Building the Kantorovich potential of four electrons on 11 sites of a kagome lattice

A finite lattice model has four electrons, at most one per site. Along two unit vectors at 60°, the sites are A (3,0), B (1,1), C (2,1), D (4,1), E (1,2), F (3,2), G (0,3), H (1,3), J (2,3), K (3,3), L (1,4):

     A
  B C   D
   E   F
  G H J K
     L

The gate-screened pair energy 100(1/r − 1/√(r² + 16)) is rounded to w = 76, 35, 28, 17, 13, 10 at squared distances r² = 1, 3, 4, 7, 9, 12. The mean occupations are ρ = A 0.2, B 0.2, C 0.2, D 0.4, E 0.2, F 0.5, G 0.2, H 0.3, J 0.5, K 0.9, L 0.4. A plan is a mixture of configurations (lists of occupied sites) with these means, and V is the least mean repulsion of any plan. No quantum state with these occupations has less.

The pair energies are
   B  C  D  E  F  G  H  J  K  L
A 35 76 35 28 28 13 17 17 13 10
B    76 13 76 17 35 28 17 10 13
C       28 76 35 28 35 28 17 17
D          17 76 10 17 28 35 13
E             28 76 76 35 17 28
F                17 35 76 76 28
G                   76 28 13 35
H                      76 28 76
J                         76 76
K                            35

Given any potential u on the sites, call a configuration's repulsion minus its sum of u its net energy. If c is the lowest of the 330 net energies, averaging gives V ≥ c + Σ u_i ρ_i. Start from the Hartree potential Σ_{j≠i} w_ij ρ_j, rounded: u = A 88, B 89, C 127, D 114, E 139, F 184, G 105, H 164, J 196, K 126, L 132. The lowest is CFGJ, with c = 212 − 127 − 184 − 105 − 196 = −400, so V ≥ −400 + 560.6 = 160.6.

If every lowest configuration has at most k electrons in a set S, but ρ(S) > k, raising u on S by δ gains δ(ρ(S) − k), until a fuller configuration ties. Each step scans many sets for an S with a large gain. It lists the configurations that are lowest, then one that ties with them soonest and its present net energy.
1. S = K has ρ = 0.9 but gets none from CFGJ. CFHK has 1 there, at 226 − 127 − 184 − 164 − 126 = −375, so δ = 25. Now u = (88, 89, 127, 114, 139, 184, 105, 164, 196, 151, 132), c = −400, V ≥ 183.1.
2. S = ABDJKL has ρ = 2.6 but gets 1 from CFGJ, CFHK. CDHK has 2 there, at 160 − 127 − 114 − 164 − 151 = −396, so δ = 4. Now u = (92, 93, 127, 118, 139, 184, 105, 164, 200, 155, 136), c = −404, V ≥ 189.5.
3. S = DFGHJKL has ρ = 3.2 but gets 3 from CDHK, CFGJ, CFHK, DEJK. DGJK has 4 there, at 190 − 118 − 105 − 200 − 155 = −388, so δ = 16. Now u = (92, 93, 127, 134, 139, 200, 121, 180, 216, 171, 152), c = −452, V ≥ 192.7.
4. S = ABCDFJKL has ρ = 3.3 but gets 3 from CDHK, CFGJ, CFHK, DEJK, DGJK. CFKL has 4 there, at 208 − 127 − 200 − 171 − 152 = −442, so δ = 10. Now u = (102, 103, 137, 144, 139, 210, 121, 180, 226, 181, 162), c = −482, V ≥ 195.7.
5. S = AHJKL has ρ = 2.3 but gets at most 2 from CDHK, CFGJ, CFHK, CFKL, DEJK, DGJK. AFHK has 3 there, at 197 − 102 − 210 − 180 − 181 = −476, so δ = 6. Now u = (108, 103, 137, 144, 139, 210, 121, 186, 232, 187, 168), c = −494, V ≥ 197.5.
6. S = ABJKL has ρ = 2.2 but gets at most 2 from AFHK, CDHK, CFHK, CFKL, DEJK, DGJK. BFKL has 3 there, at 179 − 103 − 210 − 187 − 168 = −489, so δ = 5. Now u = (113, 108, 137, 144, 139, 210, 121, 186, 237, 192, 173), c = −504, V ≥ 198.5.
7. S = HJL has ρ = 1.2 but gets 1 from AFHK, BFKL, CFKL, DEJK, DGJK. BDJL has 2 there, at 160 − 108 − 144 − 237 − 173 = −502, so δ = 2. Now u = (113, 108, 137, 144, 139, 210, 121, 188, 239, 192, 175), c = −506, V ≥ 198.9.
8. S = BCEGH has ρ = 1.1 but gets 1 from AFHK, BDJL, BFKL, CFKL, DEJK, DGJK. BFHK has 2 there, at 194 − 108 − 210 − 188 − 192 = −504, so δ = 2. Now u = (113, 110, 139, 144, 141, 210, 123, 190, 239, 192, 175), c = −508, V ≥ 199.1.
9. S = EGHL has ρ = 1.1 but gets 1 from AFHK, BDJL, BFHK, BFKL, CFKL, DEJK, DGJK. DEKL has 2 there, at 145 − 144 − 141 − 192 − 175 = −507, so δ = 1. Now u = (113, 110, 139, 144, 142, 210, 124, 191, 239, 192, 176), c = −509, V ≥ 199.2.
10. S = HJKL has ρ = 2.1 but gets 2 from AFHK, BDJL, BFHK, BFKL, CFKL, DEJK, DEKL, DGJK. AHJK has 3 there, at 227 − 113 − 191 − 239 − 192 = −508, so δ = 1. Now u = (113, 110, 139, 144, 142, 210, 124, 192, 240, 193, 177), c = −511, V ≥ 199.3.
11. S = EFGHJL has ρ = 2.1 but gets 2 from AFHK, AHJK, BDJL, BFHK, BFKL, CFKL, DEJK, DEKL, DGJK. BFJL has 3 there, at 227 − 110 − 210 − 240 − 177 = −510, so δ = 1. Now u = (113, 110, 139, 144, 143, 211, 125, 193, 241, 193, 178), c = −513, V ≥ 199.4.

The lowest configurations can now be mixed into ρ, and such a plan attains the bound:
probability | configuration | repulsion | sum of u
0.2 | CFKL | 35 + 17 + 17 + 76 + 28 + 35 = 208 | 721
0.2 | DGJK | 10 + 28 + 35 + 28 + 13 + 76 = 190 | 703
0.1 | AFHK | 28 + 17 + 13 + 35 + 76 + 28 = 197 | 710
0.1 | AHJK | 17 + 17 + 13 + 76 + 28 + 76 = 227 | 740
0.1 | BFHK | 17 + 28 + 10 + 35 + 76 + 28 = 194 | 707
0.1 | BFJL | 17 + 17 + 13 + 76 + 28 + 76 = 227 | 740
0.1 | DEJK | 17 + 28 + 35 + 35 + 17 + 76 = 208 | 721
0.1 | DEKL | 17 + 35 + 13 + 17 + 28 + 35 = 145 | 658
Hence V = 0.2·208 + 0.2·190 + 0.1·197 + 0.1·227 + 0.1·194 + 0.1·227 + 0.1·208 + 0.1·145 = 199.4, which is 81.01 below the mean field, Σ_{i<j} w_ij ρ_i ρ_j = 280.41. Relative to that 81.01, the gap was 48% initially, 8.3% after step 3, 1.1% after step 6, 0.25% after step 9 and 0.12% after step 10.

An error in the potential leaves the bound valid, at this price:
change | a lowest configuration | change in c | change in Σ u_i ρ_i | loss
u_K + 5 | AFHK | −5 | 4.5 | 0.5
u_K − 5 | BDJL | 0 | −4.5 | 4.5
u_J + 5 | AHJK | −5 | 2.5 | 2.5
u_J − 5 | AFHK | 0 | −2.5 | 2.5
u_L + 5 | BDJL | −5 | 2 | 3
u_L − 5 | AFHK | 0 | −2 | 2
u_A + 5 | AFHK | −5 | 1 | 4
u_A − 5 | BDJL | 0 | −1 | 1